Ground-state bootstrap of a soft mode with two components

On the whole of ℝ², with ħ = 1, H = ½(p_x² + p_y²) + V and
  V = −(x² + y²) + 0.5(x² + y²)² − x²y² + 2x² + 0.5xy.
Bound the ground energy E₀ on both sides.

Bounds, including derived ones, are rounded outwards (lower ones down, upper ones up). Widths and growth factors come from the printed numbers, and keep two significant digits.

Expanded, V = 0.5x⁴ + 0.5y⁴ + x² + 0.5xy − y². The ground state is invariant under (x, y) → (−x, −y). The partial derivatives of V are
  V_x = 2x³ + 2x + 0.5y
  V_y = 2y³ + 0.5x − 2y
Stationarity, ⟨[H, O]⟩ = 0, gives
  O = xp_x: ⟨p_x²⟩ = 2⟨x⁴⟩ + 2⟨x²⟩ + 0.5⟨xy⟩
  O = yp_y: ⟨p_y²⟩ = 2⟨y⁴⟩ + 0.5⟨xy⟩ − 2⟨y²⟩
  O = xp_y − yp_x: −2⟨x³y⟩ + 2⟨xy³⟩ + 0.5⟨x²⟩ − 4⟨xy⟩ − 0.5⟨y²⟩ = 0
So E₀ = ⟨ε⟩, with ε = 1.5x⁴ + 1.5y⁴ + 2x² + xy − 2y².

Every state has ⟨O†O⟩ ≥ 0, and the ground state also has ⟨O†[H, O]⟩ ≥ 0, as O cannot lower its energy. For O = ∂_x + W, with a polynomial W, these are ⟨P⟩ ≥ 0 and ⟨N⟩ ≥ 0, where
  P = xV_x + W² − W_x, N = ½V_xx − 2WV_x + 0.5|∇W|², and likewise in the other variables.

From below:
  O = ∂_x + 1.6x + 0.2y: P₁ = 2x⁴ + 4.56x² + 1.14xy + 0.04y² − 1.6
  O = ∂_y + 0.2x + 0.5y: P₂ = 2y⁴ + 0.04x² + 0.7xy − 1.75y² − 0.5
  ε − 0.5P₁ − 0.5P₂ = 0.5x⁴ + 0.5y⁴ − 0.3x² + 0.08xy − 1.145y² + 1.05
This equals 0.28 + vᵀGv, where the positive pivots of G's Gaussian elimination show that it is a sum of squares:
  v = (y², xy, x², 1), G = [0.5, 0, −0.03, −0.5725; 0, 0.06, 0, 0.04; −0.03, 0, 0.5, −0.15; −0.5725, 0.04, −0.15, 0.77], pivots ≈ 0.50, 0.060, 0.50, 0.020
Hence E₀ ≥ 0.28.

From above:
  O = ∂_x + 2.1x: N₃ = −8.4x⁴ − 5.4x² − 2.1xy + 3.205
  O = ∂_y + 2.2y: N₄ = −8.8y⁴ − 2.2xy + 11.8y² + 1.42
  −ε − 0.285N₃ − 0.172N₄ = 0.894x⁴ + 0.0136y⁴ − 0.461x² − 0.0231xy − 0.0296y² − 1.157665
This equals −1.26 + vᵀGv:
  v = (y², xy, x², 1), G = [0.0136, 0, −0.01, −0.0148; 0, 0.02, 0, −0.01155; −0.01, 0, 0.894, −0.2305; −0.0148, −0.01155, −0.2305, 0.102335], pivots ≈ 0.014, 0.020, 0.89, 0.014
Hence E₀ ≤ 1.26.

Give weight 1 to x and y and weight 2 to each momentum. Both conditions, for all O up to a total weight, and stationarity, for products of two such O, form a semidefinite program in the moments. Its least and greatest ⟨H⟩ bound E₀, and its duals are checked exactly. The width between the bounds is relative to the zero-point energy, E₀ − min V ≈ 1.46.

constraints | free moments | lower | upper | width | seconds
⟨V⟩ with position moments only | 8 | −0.5626 | none | — | 0.02
weight 2, without ⟨O†[H, O]⟩ ≥ 0 | 7 | 0.33 | none | — | 0.02
weight 2 (8 operators) | 7 | 0.33 | 1.21 | 0.60 | 0.03
weight 3 (16 operators) | 15 | 0.876 | 1.04 | 0.11 | 0.06
weight 4 (30 operators) | 24 | 0.89236 | 0.911 | 0.013 | 0.1
weight 5 (50 operators) | 39 | 0.8925023 | 0.892550 | 3.3×10⁻⁵ | 0.5
weight 6 (80 operators) | 55 | 0.89250371 | 0.89250385 | 9.6×10⁻⁸ | 2

Trial states give E₀ ≤ 0.908 (Hartree product) and E₀ ≤ 0.89250374 (44 oscillator states a variable). The bootstrap's upper bound passes the first at weight 5.

With constraints left out at weight 5, each bound's distance from the opposite end of the best interval, [0.89250371, 0.89250374], grows by the factor in brackets:

restriction | lower | upper
no product of two momenta | 0.89226 (×170) | 0.907 (×310)
no O above weight 2 mixes variables | 0.892460 (×30) | 0.89341 (×20)
⟨O†[H, O]⟩ ≥ 0 only to weight 4, stationarity kept | 0.89236 (×100) | 0.911 (×400)
no O of weight 5 acts on x | 0.8924990 (×3.3) | 0.89281 (×6.6)
no O of weight 5 acts on y | 0.89236 (×100) | 0.910 (×380)

The same constraints bound other means. The further columns are uncertified.

mean of | certified at weight 5 | a loose optimum at weight 2, without ⟨O†[H, O]⟩ ≥ 0 | Hartree product state
x² | [0.27375, 0.27376] | 0.33 | 0.27
y² | [0.61780, 0.61785] | 1.14 | 0.60
xy | [−0.06203, −0.06202] | −0.17 | 0 within 10⁻⁴
x⁴ | [0.21191, 0.21192] | 0.11 | 0.20
p_x² | [0.94031, 0.94032] | 0.81 | 0.94

The covariance of x and y is in [−0.06203, −0.06202], so they are anticorrelated. O = −0.21x + y + 0.01x³ + 0.05xy² has zero mean, ⟨O[H, O]⟩ ≤ 0.51 and ⟨O²⟩ ≥ 0.6427, so E₁ − E₀ ≤ 0.794 (diagonalization gives 0.754). The harmonic approximation min V + ½Σω, with min V ≈ −0.563 and ω ≈ 1.50, 2.11, gives 1.242, which is provably too high.